Local energies for the quantum dimer model on an open ladder of five rungs

The bonds ⟨ij⟩ are 1–2, 1–3, 2–4, 3–4, 3–5, 4–6, 5–6, 5–7, 6–8, 7–8, 7–9, 8–10, 9–10. The states are the coverings of all sites by disjoint bonds. Each way of re-pairing two dimers has amplitude −t, and adds v to the energy of the covering that allows it. Enclose the lowest eigenvalue E₀ for
  (a) t = 3; v = −4
  (b) t = 2; v = 3

Bounds are rounded outwards (lower ones down, upper ones up). Percentages come from the rounded numbers as printed.

(a) No off-diagonal element is positive, so by Perron–Frobenius some ground state is nonnegative and has every symmetry. Up to the site permutations (1 9)(2 10)(3 7)(4 8) and (1 10)(2 9)(3 8)(4 7)(5 6), the amplitudes (with their weights) are ψ₁ on [1–2 3–4 5–6 7–8 9–10] (1), ψ₂ on [1–2 3–4 5–6 7–9 8–10] (2), ψ₃ on [1–2 3–4 5–7 6–8 9–10] (2), ψ₄ on [1–2 3–5 4–6 7–9 8–10] (2), ψ₅ on [1–3 2–4 5–6 7–9 8–10] (1). The weight w counts the configurations that share an amplitude. H is symmetric for the squared norm Σ wψ², and ⟨H⟩ = Σ wψ(Hψ)/Σ wψ². On the amplitudes, H acts as
  (Hψ)₁ = −16ψ₁ − 6ψ₂ − 6ψ₃
  (Hψ)₂ = −3ψ₁ − 12ψ₂ − 3ψ₄ − 3ψ₅
  (Hψ)₃ = −3ψ₁ − 8ψ₃ − 3ψ₄
  (Hψ)₄ = −3ψ₂ − 3ψ₃ − 8ψ₄
  (Hψ)₅ = −6ψ₂ − 8ψ₅
The row sums are −28, −21, −14, −14, −14, so E₀ ≥ −28 (Gershgorin).

For any positive ψ, the lowest level is a weighted average of the entry-by-entry ratios Hψ/ψ, as the overlap of ψ with that nonnegative ground state shows. So the least ratio is a lower bound (Barta), while ⟨H⟩ is an upper bound. ψ = (3, 2, 1, 1, 1) gives Hψ = (−66, −39, −20, −17, −20), with ratios −22, −19.5, −20, −17, −20. The least gives E₀ ≥ −22, and ⟨H⟩ = (−198 − 156 − 40 − 34 − 20)/(9 + 8 + 2 + 2 + 1) = −224/11 ≤ −20.3636.

ψ = (20, 10, 6, 4, 5) gives Hψ = (−416, −207, −120, −80, −100), with ratios −20.8, −20.7, −20, −20, −20. The least gives E₀ ≥ −104/5 = −20.8, and ⟨H⟩ = (−8320 − 4140 − 1440 − 640 − 500)/(400 + 200 + 72 + 32 + 25) ≤ −20.6310.

ψ = (85, 42, 24, 16, 20) gives Hψ = (−1756, −867, −495, −326, −412), with ratios of about −20.66, −20.64, −20.625, −20.375, −20.6. The least gives E₀ ≥ −1756/85 ≥ −20.6589, and ⟨H⟩ = (−149260 − 72828 − 23760 − 10432 − 8240)/(7225 + 3528 + 1152 + 512 + 400) ≤ −20.6382.

Hence −20.6589 ≤ E₀ ≤ −20.6382, a gap of 0.45% of the trial energy's depth below the best unsymmetrized configuration (at −16). Numerically (uncertified) E₀ ≈ −20.6385, so the lower bound has 99% of the slack.

(b) Now
  (Hψ)₁ = 12ψ₁ − 4ψ₂ − 4ψ₃
  (Hψ)₂ = −2ψ₁ + 9ψ₂ − 2ψ₄ − 2ψ₅
  (Hψ)₃ = −2ψ₁ + 6ψ₃ − 2ψ₄
  (Hψ)₄ = −2ψ₂ − 2ψ₃ + 6ψ₄
  (Hψ)₅ = −4ψ₂ + 6ψ₅
The row sums are 4, 3, 2, 2, 2, so E₀ ≥ 2.

ψ = (5, 5, 6, 6, 6) gives Hψ = (16, 11, 14, 14, 16), with ratios of about 3.2, 2.2, 2.33, 2.33, 2.67. The least gives E₀ ≥ 11/5 = 2.2, and ⟨H⟩ = (80 + 110 + 168 + 168 + 96)/(25 + 50 + 72 + 72 + 36) = 622/255 ≤ 2.4393.

ψ = (15, 16, 20, 20, 18) gives Hψ = (36, 38, 50, 48, 44), with ratios of about 2.4, 2.375, 2.5, 2.4, 2.44. The least gives E₀ ≥ 19/8 = 2.375, and ⟨H⟩ = (540 + 1216 + 2000 + 1920 + 792)/(225 + 512 + 800 + 800 + 324) = 2156/887 ≤ 2.4307.

ψ = (61, 66, 80, 82, 74) gives Hψ = (148, 160, 194, 200, 180), with ratios of about 2.43, 2.42, 2.425, 2.44, 2.43. The least gives E₀ ≥ 80/33 ≥ 2.4242, and ⟨H⟩ = (9028 + 21120 + 31040 + 32800 + 13320)/(3721 + 8712 + 12800 + 13448 + 5476) ≤ 2.4302.

Hence 2.4242 ≤ E₀ ≤ 2.4302, a gap of 0.17% of the trial energy's depth below the best unsymmetrized configuration (at 6). Numerically E₀ ≈ 2.43014, so the lower bound has 99% of the slack.